Is there a gap in a qutrit chain with the moves 01 ↔ 10, 02 ↔ 20 and 12 ↔ 21?

Each site of an infinite chain has the states |0⟩, |1⟩, |2⟩, and H = Σhᵢ, where hᵢ acts on 2 consecutive sites as P₁ + P₂ + P₃ + (1/2)P₄, with orthogonal projectors on
P₁: 3|01⟩ − |10⟩
P₂: 2|02⟩ − |20⟩
P₃: 3|12⟩ − |21⟩
P₄: the span of |11⟩, |22⟩
Bound Δ, the infimum of the positive spectrum over all finite defects and domain walls between zero-energy states.

All bounds are rounded outwards (lower ones down, upper ones up). The percentage width comes from the printed bounds, as does the percentage after “at least”, which is rounded down.

The moves conserve the counts N(1) and N(2). Up to period 3, the repeating pattern on which no term acts is 0.

Upper bounds. H maps a finite defect in such patterns only to other shapes and positions of it, and any positive level among these is at least Δ (z is the Bloch phase per step, tried at ±1). A search of hundreds of defects for low levels gave these examples:
- …000 1 000… only hops, in steps of 1. On it 10H = 10 − 3z − 3z⁻¹. At z = 1 this is 2/5.
- …000 2 000… only hops, in steps of 1. On it 5H = 5 − 2z − 2z⁻¹. At z = 1 this is 1/5.

On 3 sites, h₁+h₂ splits the strings on which it acts into connected classes:
001 010 100: [[9,−3,0], [−3,10,−3], [0,−3,1]]/10, eigenvalues 0, 7/10, 13/10
002 020 200: [[4,−2,0], [−2,5,−2], [0,−2,1]]/5, eigenvalues 0, 3/5, 7/5
011 101 110 (and 2 more with this spectrum): [[14,−3,0], [−3,10,−3], [0,−3,6]]/10, characteristic polynomial (x − 1)(50x² − 100x + 33), eigenvalues (10 − √34)/10, 1, (10 + √34)/10
012 021 102 120 201 210: [[18,−3,−3,0,0,0], [−3,9,0,0,−4,0], [−3,0,9,−4,0,0], [0,0,−4,11,0,−3], [0,−4,0,0,11,−3], [0,0,0,−3,−3,2]]/10, characteristic polynomial x(x − 2)(100x² − 200x + 83)², eigenvalues 0, (10 − √17)/10 (×2), (10 + √17)/10 (×2), 2
022 202 220: [[13,−4,0], [−4,10,−4], [0,−4,7]]/10, characteristic polynomial (x − 1)(100x² − 200x + 59), eigenvalues (10 − √41)/10, 1, (10 + √41)/10
111 (and 1 more with this spectrum): 1

A short certificate, checked exactly, is M = {h₁,h₂} + ΣᵢΣ_P aᵢ(P) g(P) Pᵢ ≥ 0, where h = Σg(P) P:
projector | g | a₁, a₂ | g − Σa
P₁ | 1 | 0.2, 0.61 | 0.19
P₂ | 1 | 0.4, 0.41 | 0.19
P₃ | 1 | 0.6, 0.21 | 0.19
P₄ | 1/2 | 0.23, 0.08 | 0.19
The anticommutators have total weight 1 at distance 1, as in H², and farther terms commute and have products ≥ 0. So the translates of M add up to at most H² − 0.19H, and Δ ≥ 0.19.

Lower bounds. Let εₘ be the least nonzero level of m consecutive terms with open ends. Terms more than 1 apart commute, so their products are ≥ 0, and ‖h‖ ≤ 1. Squaring the block and adding its translates, as Knabe did, then gives Δ ≥ (mεₘ − 1)/(m − 1). Gosset and Mozgunov's weights j(m + 1 − j) on the terms give (28/27)(ε₆ − 3/28) at m = 6. More flexibly, a semidefinite program makes Σᵢⱼhᵢhⱼ/(m − |i − j|) − γΣhᵢ/m + Y⊗1 − 1⊗Y ≥ 0 on the block, where Y acts on the excited states of m − 1 terms, within each class of strings that they connect. Over all translates Y cancels and only distant products are missing, so H² ≥ γH and Δ ≥ γ.
m | largest matrix | εₘ ≥ | in the class of | Knabe | Gosset–Mozgunov | unknowns in Y | γ | seconds
2 | 6 | 0.3596 | 022 | none | none | 5 | 0.199999 | 0.05
3 | 12 | 0.3014 | 0022 | none | 0.00194 | – | not run | 0.02
4 | 30 | 0.2711 | 00022 | 0.0281 | 0.0846 | – | not run | 0.03
5 | 90 | 0.2532 | 000022 | 0.0665 | 0.120 | – | not run | 0.07
6 | 210 | 0.2415 | 0000022 | 0.0898 | 0.139 | – | not run | 0.4

What mattered at m = 2. Each version of that inequality is limited by a worst block state (uncertified), whose products at distance 0, 1, … add up to about the best γ, in units of its energy. With Y = 0 it has 64, 36% of its energy on successive terms, whereas Y forces equal shares.
version | % of its energy in the leading parts of h | products by distance | γ
Y = 0 | P₄: 75, P₂: 25 | 0.624, −0.503 | 0.121
full | P₂: 100 | 1.000, −0.800 | 0.199999

So 0.199999 ≤ Δ ≤ 1/5, a width of under 0.001% of the upper bound. The level ε₆ exceeds Δ by at least 20%.